12 repelling beads joined by 20 springs

Classical beads a to l move in three dimensions. Each of the springs ab, af, al, bc, bi, cd, ch, cj, de, di, ef, el, fg, fk, gh, gl, hi, ij, jk, kl has the energy r²/2, and each of the 66 pairs of beads adds 1/r, r being their distance. Springs can cross. Enclose the lowest energy E₀.

Bounds are rounded outwards (lower ones down, upper ones up), the best c down, and energies in other dimensions up. Unless stated otherwise, gaps come from the printed bounds.

For any w > 0, 1/r ≥ m(w) − wr²/2 with m = (3/2)w^(1/3), and equality at w = 1/r³. Giving each pair a weight w leaves Σ m(w) plus a quadratic form in the positions, with the matrix Ω = L − L(w), where L is the springs' graph Laplacian and L(w) that of the weights. So Ω ⪰ 0 proves E₀ ≥ Σ m(w).

Equal weights. The degrees are 3, 3, 4, 3, 3, 4, 3, 3, 4, 3, 3, 4, and det(λ − L) = λ(λ − 2)³(λ − 4)⁵(λ − 6)(λ² − 8λ + 8). Its lowest nonzero root, 1.1716, must cover the eigenvalue 12w of L(w), so w = 0.09763 (rounded down) and E₀ ≥ 45.58.

Paths. There are 20, 30, 16 pairs at graph distances D = 1, 2, 3. Try w = c/D³. By Cauchy–Schwarz a pair's r² is at most D times the sum of r² along a shortest path, so it loads each spring there by c/D², shared equally among such paths. The loads, divided by c, are
ab de gh jk: 1 + 4/4 + 4/9 = 2.4444
af al bc bi cd ch cj di ef el fg fk gl hi ij kl: 1 + (11/4)/4 + 2/9 = 1.9097
Loads up to 1 keep Ω ⪰ 0, so c ≈ 0.4091. The unrounded c gives m ≈ 1.1135, 0.5568, 0.3712 and E₀ ≥ 44.91. Testing Ω directly allows c = 0.5614, for 49.90.

Free weights. E is convex in the Gram matrix of the beads, so its minimum in 11 dimensions is easy to find, and its unrounded distances give the best w, here rounded down.
pairs | D | r | w | m | r in 3D
ab de gh jk | 1 | 1.540 | 0.273 | 0.9731 | 1.60
af al bc bi cd ch cj di ef el fg fk gl hi ij kl | 1 | 1.307 | 0.447 | 1.1469 | 1.17–1.43
ac ai bf bl ce cg ck df dl ei fh fj gi hl ik jl | 2 | 2.321 | 0.08 | 0.6463 | 1.97–2.69
ae ag ak bd bh bj dh dj eg ek gk hj | 2 | 1.831 | 0.163 | 0.8194 | 1.65–2.34
ci fl | 2 | 1.044 | 0.879 | 1.4369 | 0.84
ad ah aj be bg bk dg dk eh ej gj hk | 3 | 2.393 | 0.073 | 0.6269 | 2.30–2.83
cf cl fi il | 3 | 2.498 | 0.0641 | 0.6003 | 1.58–3.25
Ω has the diagonal 0.965, 0.965, 0.885, 0.965, 0.965, 0.885, 0.965, 0.965, 0.885, 0.965, 0.965, 0.885, and exact elimination finds only the positive pivots 0.965, 0.417, 0.296, 0.539, 0.008, 0.01, 0.406, 0.004, 0.007, 0.005, 0.003. So E₀ ≥ 55.21. Weights of 14 digits (0.01 s) give 55.23, and with the best of 150 descents in 3D,
55.23 ≤ E₀ ≤ 56.34.

Relative to the upper bound, the gap is 19% with equal weights, 20% with paths, 11% with the best c and 2.0% with free weights. The relaxed optimum spans 6 dimensions (numerically), with Σx² = 10.4, 3.35, 3.35, 3.35, 0.545, 0.545 along its principal axes. The trial has Σx² = 11.6, 5.47, 5.47. Of the gap, from unrounded values, 0.3% is the quadratic form Ω, and the tangents lose 99.7%, led by the rows of ae (25.4%), ac (22.8%) and af (17.2%). The best energies found in 1D (76.48) and in 2D (59.57) obey the same bound.